The ground-state spin of Mn₇Cr as a cubane with a dangling site on each vertex

Sites 1…5, 7, 8 are Mn²⁺ (s = 5/2); site 6 is Cr³⁺ (s = 3/2). H = Σ J Sᵢ·Sⱼ over 10 bonds (model values, cm⁻¹):
J = 8 on 2–6
J = 3 on 1–2, 1–3, 1–4, 2–3, 2–4, 3–4
J = 1 on 1–5, 3–7, 4–8
Without diagonalizing, which total spin from 0 to 19 has the least energy E(S)? M is the total Sᶻ.

Bounds are rounded outwards (lower ones down, upper ones up). Differences and the percentage come from the printed bounds.

Lieb–Mattis fails on the loop 1–2–3–1, with its 3 antiferromagnetic bonds. A best collinear state turns 3, 4, 5, 6 down and frustrates 1–2, 3–4, for an energy −161.25 + 2×37.5 = −86.25 and |M| = 1.

S(A) sums the spins on the sites A, and a ⊗ b → c gives the sizes of two spins and of their sum. In a coupled state Sᵢ acts as gᵢS(A) (projection theorem), with g = 1 at first. Joining A to B adds the energy K times the product S(A)·S(B), where K = Σ J gᵢgⱼ over the bonds between them:
  Align S(1,8) to 5: g = 1/2.
  Align S(4,5) to 5: g = 1/2.
  S₂ with S₆, 5/2 ⊗ 3/2 → 1: product (2 − 8.75 − 3.75)/2 = −5.25, K = 8, energy −42; g scales by (8.75 − 5.25)/2 = 7/4 and −3/4.
  S(1,8) with S(4,5), 5 ⊗ 5 → 1: product (2 − 30 − 30)/2 = −29, K = 3×(1/2)×(1/2) + 2×1×(1/2)×(1/2) = 1.25, energy −36.25; g scales by 1/2 and 1/2.
  S(2,6) with S₃, 1 ⊗ 5/2 → 3/2: product (3.75 − 2 − 8.75)/2 = −3.5, K = 3×(7/4) = 5.25, energy −18.375; g scales by (2 − 3.5)/3.75 = −2/5 and 7/5.
  S(1,4,5,8) with S₇, 1 ⊗ 5/2 → 7/2: product (15.75 − 2 − 8.75)/2 = 2.5, K = 0, energy 0; g scales by (2 + 2.5)/15.75 = 2/7 and 5/7.
  S(1,4,5,7,8) with S(2,3,6), 7/2 ⊗ 3/2 → 2: product (6 − 15.75 − 3.75)/2 = −6.75, K = 2×3×(−7/10)×(1/14) + 2×3×(1/14)×(7/5) + 1×(5/7)×(7/5) = 1.3, energy −8.775.
So min E ≤ −42 − 36.25 − 18.375 − 8.775 = −105.4, with S = 2. A matrix-product state certifies E(1) ≤ −109.13. Any sector with a lower bound above that is out.

Split H − 3M into solvable pieces, whose minima add up to a lower bound. M′ is a piece's own M:
  S₁·S₅ − 3M′ is least at 5/2 ⊗ 5/2 → 2: −5.75 − 3×2 = −11.75; likewise S₃·S₇ and S₄·S₈
  8 S₂·S₆ − 3M′ is least at 5/2 ⊗ 3/2 → 1: 8×(−5.25) − 3×1 = −45
  1.5 S(1,2,3,4)² is least at spin 0: 1.5×0 = 0
The pieces' fields total 3 on every site. Subtract the squares' s(s+1) terms, 52.5. The sum is −3×11.75 − 45 − 52.5 = −132.75, so at M = S, E(S) ≥ −132.75 + 3S. That reaches −109.13 at S ≈ 7.87, and excludes S ≥ 8.

A moment bound minimizes ⟨H⟩ requiring only ⟨O†O⟩ ≥ 0 for spin polynomials O of a given degree (at degree 3, scalars and vectors on connected sites), and that S² acts as S(S+1) in the moments used. Optimality adds two facts about a sector's lowest state: ⟨[H, Sᵢ·Sⱼ×Sₖ]⟩ = 0, and ⟨[O, [H, O]]⟩ ≥ 0 for O = Σ c Sᵢ·Sⱼ. Certified bounds on E(S) (costs are for S = 1), with a dash where one wasn't run:
S | multiplets | degree 1 (9 moments, <0.1 s) ≥ | degree 2 (100, <0.1 s) ≥ | + optimality (100, 0.2 s) ≥ | + degree 3 (282, 0.4 s) ≥ | trial ≤
0 | 1974 | −124.39 | −110.04 | −109.93 | −108.92 | −108.37
1 | 5690 | −124.55 | −110.31 | −110.24 | −109.50 | −109.13
2 | 8750 | −124.17 | −109.93 | −109.85 | −109.05 | −108.51
3 | 10,850 | −123.30 | −109.12 | −108.97 | – | –
4 | 11,851 | −121.81 | −107.77 | – | – | –
5 | 11,789 | −119.61 | −105.76 | – | – | –
6 | 10,850 | −116.86 | −102.97 | – | – | –
7 | 9310 | −113.54 | −99.22 | – | – | –
The spins not listed are already excluded.

Degree 1 removes none; degree 2 removes S = 3 to 7; optimality removes none; degree 3 removes S = 0 and 2. E(1) is enclosed to 0.37 cm⁻¹ (0.34% of 109.13). So the ground state has S = 1, as the collinear state suggests. The lowest level of another spin lies between −109.05 + 109.13 = 0.08 and −108.51 + 109.5 = 0.99 cm⁻¹ higher.

Uncertified mean ⟨Sᶻᵢ⟩ at M = S = 1 in the last relaxation (trial state in brackets): −0.40 (−0.39) on {1,3,4}, 1.13 (1.11) on {2}, 0.55 (0.55) on {5,7,8}, −0.58 (−0.58) on {6}. Over all sites they add up to M, apart from rounding.